Ground-state bootstrap of a soft mode with two components

On the whole of ℝ², with ħ = 1, H = ½(p_x² + p_y²) + V and
  V = −2(x² + y²) − 0.1(x² + y²)² + x²y² + 0.1(x² + y²)³ − 0.25(x³ − 3xy²).
Bound the ground energy E₀ on both sides.

Bounds, including derived ones, are rounded outwards (lower ones down, upper ones up). Widths and growth factors come from the printed numbers, and keep two significant digits.

Expanded, V = 0.1x⁶ + 0.3x⁴y² + 0.3x²y⁴ + 0.1y⁶ − 0.1x⁴ + 0.8x²y² − 0.1y⁴ − 0.25x³ + 0.75xy² − 2x² − 2y². The ground state is invariant under y → −y. The partial derivatives of V are
  V_x = 0.6x⁵ + 1.2x³y² + 0.6xy⁴ − 0.4x³ + 1.6xy² − 0.75x² + 0.75y² − 4x
  V_y = 0.6x⁴y + 1.2x²y³ + 0.6y⁵ + 1.6x²y − 0.4y³ + 1.5xy − 4y
Stationarity, ⟨[H, O]⟩ = 0, gives
  O = xp_x: ⟨p_x²⟩ = 0.6⟨x⁶⟩ + 1.2⟨x⁴y²⟩ + 0.6⟨x²y⁴⟩ − 0.4⟨x⁴⟩ + 1.6⟨x²y²⟩ − 0.75⟨x³⟩ + 0.75⟨xy²⟩ − 4⟨x²⟩
  O = yp_y: ⟨p_y²⟩ = 0.6⟨x⁴y²⟩ + 1.2⟨x²y⁴⟩ + 0.6⟨y⁶⟩ + 1.6⟨x²y²⟩ − 0.4⟨y⁴⟩ + 1.5⟨xy²⟩ − 4⟨y²⟩
  O = p_x: 0.6⟨x⁵⟩ + 1.2⟨x³y²⟩ + 0.6⟨xy⁴⟩ − 0.4⟨x³⟩ + 1.6⟨xy²⟩ − 0.75⟨x²⟩ + 0.75⟨y²⟩ − 4⟨x⟩ = 0
So E₀ = ⟨ε⟩, with ε = 0.4x⁶ + 1.2x⁴y² + 1.2x²y⁴ + 0.4y⁶ − 0.3x⁴ + 2.4x²y² − 0.3y⁴ − 0.625x³ + 1.875xy² − 4x² − 4y².

Every state has ⟨O†O⟩ ≥ 0, and the ground state also has ⟨O†[H, O]⟩ ≥ 0, as O cannot lower its energy. For O = ∂_x + W, with a polynomial W, these are ⟨P⟩ ≥ 0 and ⟨N⟩ ≥ 0, where
  P = xV_x + W² − W_x, N = ½V_xx − 2WV_x + 0.5|∇W|², and likewise in the other variables.

From below:
  O = ∂_x − 0.3 − 0.7x − 0.1x² + 0.1y² + 0.4x³ + 0.5xy²: P₁ = 0.76x⁶ + 1.6x⁴y² + 0.85x²y⁴ − 0.08x⁵ − 0.02x³y² + 0.1xy⁴ − 0.95x⁴ + 0.88x²y² + 0.01y⁴ − 0.85x³ + 0.31xy² − 4.65x² − 0.56y² + 0.62x + 0.79
  O = ∂_y − 0.4y + 0.9xy + 0.2x²y + 0.3y³: P₂ = 0.64x⁴y² + 1.32x²y⁴ + 0.69y⁶ + 0.36x³y² + 0.54xy⁴ + 2.25x²y² − 0.64y⁴ + 0.78xy² − 0.2x² − 4.74y² − 0.9x + 0.4
  ε − 0.5P₁ − 0.5P₂ = 0.02x⁶ + 0.08x⁴y² + 0.115x²y⁴ + 0.055y⁶ + 0.04x⁵ − 0.17x³y² − 0.32xy⁴ + 0.175x⁴ + 0.835x²y² + 0.015y⁴ − 0.2x³ + 1.33xy² − 1.575x² − 1.35y² + 0.14x − 0.595
This equals −3.42 + Σ vᵀGv, where the positive pivots of G's Gaussian elimination show that it is a sum of squares:
  v = (x³, y², x², x, 1), G = [0.02, 0.035, 0.02, −0.039, −0.0939; 0.035, 0.455, 0.3345, −0.021, −1.126; 0.02, 0.3345, 0.253, −0.0061, −0.831; −0.039, −0.021, −0.0061, 0.087, 0.07; −0.0939, −1.126, −0.831, 0.07, 2.825], pivots ≈ 0.020, 0.39, 0.0052, 0.0035, 0.029
  v = (y³, x²y, xy, y), G = [0.055, 0.0575, −0.16, −0.22; 0.0575, 0.08, −0.12, −0.215; −0.16, −0.12, 0.596, 0.686; −0.22, −0.215, 0.686, 0.902], pivots ≈ 0.055, 0.020, 0.018, 0.0048
Hence E₀ ≥ −3.42.

From above:
  O = ∂_x + 1.6x + 0.1y²: N₃ = −0.12x⁵y² − 0.24x³y⁴ − 0.12xy⁶ − 1.92x⁶ − 3.84x⁴y² − 1.92x²y⁴ + 0.08x³y² − 0.32xy⁴ + 2.78x⁴ − 3.17x²y² + 0.15y⁴ + 2.4x³ − 1.6xy² + 12.2x² + 0.82y² − 0.75x − 0.72
  O = ∂_y + 1.4y − 0.1xy: N₄ = 0.12x⁵y² + 0.24x³y⁴ + 0.12xy⁶ − 1.68x⁴y² − 3.36x²y⁴ − 1.68y⁶ + 0.32x³y² − 0.08xy⁴ + 0.3x⁴ − 2.38x²y² + 2.62y⁴ − 5xy² + 0.805x² + 10.605y² + 0.61x − 1.02
  −ε − 0.27N₃ − 0.27N₄ − 0.04V_x = 0.1184x⁶ + 0.2904x⁴y² + 0.2256x²y⁴ + 0.0536y⁶ − 0.024x⁵ − 0.156x³y² + 0.084xy⁴ − 0.5316x⁴ − 0.9015x²y² − 0.4479y⁴ − 0.007x³ − 0.157xy² + 0.51865x² + 0.88525y² + 0.1978x + 0.4698
This equals −0.05 + Σ vᵀGv:
  v = (xy², x³, y², x², x, 1), G = [0.08998, 0.0586, 0.02506, −0.01518, −0.1933, −0.0302; 0.0586, 0.1184, 0.00248, −0.012, −0.3069, −0.02085; 0.02506, 0.00248, 0.0301, 0.0313, −0.0264, −0.104375; −0.01518, −0.012, 0.0313, 0.0822, 0.01735, −0.1688; −0.1933, −0.3069, −0.0264, 0.01735, 0.85625, 0.0989; −0.0302, −0.02085, −0.104375, −0.1688, 0.0989, 0.5198], pivots ≈ 0.090, 0.080, 0.021, 0.020, 0.023, 0.056
  v = (y³, x²y, xy, y), G = [0.0536, 0.06781, 0.01694, −0.239; 0.06781, 0.1732, −0.0653, −0.3476; 0.01694, −0.0653, 0.1177, −0.0219; −0.239, −0.3476, −0.0219, 1.094], pivots ≈ 0.054, 0.087, 0.026, 0.0020
Hence E₀ ≤ 0.05.

Give weight 1 to x and y and weight 3 to each momentum. Both conditions, for all O up to a total weight, and stationarity, for products of two such O, form a semidefinite program in the moments. Its least and greatest ⟨H⟩ bound E₀, and its duals are checked exactly. The width between the bounds is relative to the zero-point energy, E₀ − min V ≈ 3.54.

constraints | free moments | lower | upper | width | seconds
⟨V⟩ with position moments only | 15 | −5.5957 | none | — | 0.02
weight 3, without ⟨O†[H, O]⟩ ≥ 0 | 14 | −3.09 | none | — | 0.02
weight 3 (12 operators) | 19 | −3.09 | −0.48 | 0.74 | 0.05
weight 4 (21 operators) | 34 | −2.17 | −1.03 | 0.32 | 0.1
weight 5 (33 operators) | 52 | −2.100 | −1.49 | 0.17 | 0.4
weight 6 (51 operators) | 70 | −2.05386 | −1.61 | 0.13 | 1
weight 7 (75 operators) | 97 | −2.053270 | −2.0486 | 0.0013 | 4
weight 8 (105 operators) | 130 | −2.05325824 | −2.053215 | 1.2×10⁻⁵ | 14
weight 9 (145 operators) | 161 | −2.05325799 | −2.05325794 | 1.4×10⁻⁸ | 43

Trial states give E₀ ≤ −1.94 (Hartree product) and E₀ ≤ −2.05325798 (44 oscillator states a variable). The bootstrap's upper bound passes the first at weight 7.

With constraints left out at weight 7, each bound's distance from the opposite end of the best interval, [−2.05325799, −2.05325798], grows by the factor in brackets:

restriction | lower | upper
momenta appear in no product | −2.107 (×4500) | −1.02 (×220)
no product of two momenta | −2.05345 (×16) | −1.65 (×87)
no O above weight 3 mixes variables | −2.109 (×4600) | −1.23 (×180)
⟨O†[H, O]⟩ ≥ 0 only to weight 6, stationarity kept | −2.053299 (×3.4) | −1.94 (×24)
no O of weight 7 acts on x | −2.05372 (×38) | −1.66 (×84)

The same constraints bound other means. The further columns are uncertified.

mean of | certified at weight 7 | a loose optimum at weight 3, without ⟨O†[H, O]⟩ ≥ 0 | Hartree product state
x | [1.294, 1.314] | 0.36 | 1.52
x² | [2.157, 2.175] | 1.25 | 2.46
y² | [0.348, 0.363] | 1.57 | 0.17
x²y² | [0.4341, 0.4362] | 0.28 | 0.43
x⁴ | [6.330, 6.390] | 3.62 | 7.38
p_x² | [1.4599, 1.4682] | 0.87 | 1.76

The covariance of x² and y² is in [−0.356, −0.314], so they are anticorrelated. O = y − 0.62xy + 0.07x²y − 0.02y³ has zero mean, ⟨O[H, O]⟩ ≤ 0.1652 and ⟨O²⟩ ≥ 0.2202, so E₁ − E₀ ≤ 0.751 (diagonalization gives 0.394). The harmonic approximation min V + ½Σω, with min V ≈ −5.596 and ω ≈ 3.29, 4.77, gives −1.566, which is provably too high.